Is there a gap in a qutrit chain with the moves 02 ↔ 10, 11 ↔ 22 and 12 ↔ 21?

Each site of an infinite chain has the states |0⟩, |1⟩, |2⟩, and H = Σhᵢ, where hᵢ acts on 2 consecutive sites as P₁ + P₂ + P₃ + P₄, with orthogonal projectors on
P₁: 2|02⟩ − 3|10⟩
P₂: 2|11⟩ − |22⟩
P₃: 3|12⟩ − |21⟩
P₄: |01⟩
Bound Δ, the infimum of the positive spectrum over all finite defects and domain walls between zero-energy states.

All bounds are rounded outwards (lower ones down, upper ones up). The percentage width comes from the printed bounds, as does the percentage after “at least”, which is rounded down.

The moves conserve the count N(1) + N(2). Up to period 3, the repeating pattern on which no term acts is 0.

Upper bounds. H maps a finite defect in such patterns only to other shapes and positions of it, and any positive level among these is at least Δ (z is the Bloch phase per step, tried at ±1). A search of hundreds of defects for low levels gave these examples:
- …000 201 000…, …000 1001 000…, …000 2002 000… and …000 10002 000… form a closed class, which stays in place. On it 13H = [[26,−6,−6,0], [−6,44,0,−6], [−6,0,8,−6], [0,−6,−6,26]]. Here the lowest level is (26 − 6√13)/13 ≤ 0.3359.
- …000 11 000…, …000 22 000… and …000 102 000… form a closed class, which travels in steps of 1. On it 65H = [[162,−26,−30], [−26,33,−30z], [−30,−30z⁻¹,130]]. At z = 1 the lowest level is at most 0.2566, a root of 845x³ − 4225x² + 5644x − 1184.
- …000 1 000… and …000 2 000… form a closed class, which stays in place. On it 13H = [[22,−6], [−6,4]]. Here the lowest level is (13 − 3√13)/13 ≤ 0.167950.

On 3 sites, h₁+h₂ splits the strings on which it acts into connected classes:
001 (and 1 more with this spectrum): 1
002 010: [[4,−6], [−6,22]]/13, characteristic polynomial 13x² − 26x + 4, eigenvalues (13 − 3√13)/13, (13 + 3√13)/13
011 022 102 110 220: [[117,−26,0,0,0], [−26,33,−30,0,0], [0,−30,65,−30,0], [0,0,−30,97,−26], [0,0,0,−26,13]]/65, characteristic polynomial (x − 1)(4225x⁴ − 16900x³ + 18470x² − 3140x + 81), eigenvalues 0.0314, 0.169, 1, 1.83, …
012 021 101: [[247,−39,0], [−39,53,−60], [0,−60,220]]/130, characteristic polynomial (x − 2)(130x² − 260x + 49), eigenvalues 0.211, 1.79, 2
020 100: [[4,−6], [−6,9]]/13, eigenvalues 0, 1
111 122 212 221 (and 1 more with this spectrum): [[16,−4,0,−4], [−4,11,−3,0], [0,−3,10,−3], [−4,0,−3,3]]/10, characteristic polynomial 2500x⁴ − 10000x³ + 12675x² − 5350x + 256, eigenvalues 0.0546, 0.810, 1.19, 1.95
120 202 210: [[117,0,−39], [0,40,−60], [−39,−60,103]]/130, characteristic polynomial x(130x² − 260x + 121), eigenvalues 0, 0.737, 1.26

Lower bounds. Let εₘ be the least nonzero level of m consecutive terms with open ends. Terms more than 1 apart commute, so their products are ≥ 0, and ‖h‖ ≤ 1. Squaring the block and adding its translates, as Knabe did, then gives Δ ≥ (mεₘ − 1)/(m − 1), which no length below makes positive. More flexibly, a semidefinite program makes Σᵢⱼhᵢhⱼ/(m − |i − j|) − γΣhᵢ/m + Y⊗1 − 1⊗Y ≥ 0 on the block, where Y acts on the excited states of m − 1 terms, within each class of strings that they connect. Over all translates Y cancels and only distant products are missing, so H² ≥ γH and Δ ≥ γ.
m | largest matrix | εₘ ≥ | in the class of | unknowns in Y | γ | seconds
2 | 5 | 0.0314 | 011 | 4 | fails (≈ −0.89) | 0.03
3 | 12 | 0.0349 | 0011 | 50 | fails (≈ −0.036) | 0.05
4 | 28 | 0.0350 | 00011 | 307 | 0.126 | 0.3
5 | 64 | 0.0350 | 000011 | 1895 | 0.167949 | 3
6 | 144 | 0.0350 | 0000011 | – | not run | 0.2

What mattered at m = 5. Each version of that inequality is limited by a worst block state (uncertified), whose products at distance 0, 1, … add up to about the best γ, in units of its energy. With Y = 0 it has 43, 54, 3, <1, ≈0% of its energy on successive terms, whereas Y forces equal shares.
version | % of its energy in the leading parts of h | products by distance | γ
Y = 0 | P₁: 45, P₂: 44, P₄: 11 | 1.000, −1.267, 0.094, ≈0, ≈0 | none
no products beyond distance 1 | P₄: 52, P₁: 39, P₃: 9 | 1.000, −1.171 | none
full | P₁: 50, P₄: 50 | 1.000, −0.832, ≈0, ≈0, ≈0 | 0.167949

So 0.167949 ≤ Δ ≤ 0.167950, a width of under 0.001% of the upper bound. The level ε₆ ≤ 0.0351, with 38, 56, 6, ≈0, ≈0, ≈0% of its energy on successive terms, lies at least 79% below Δ: the ends put it inside the bulk gap.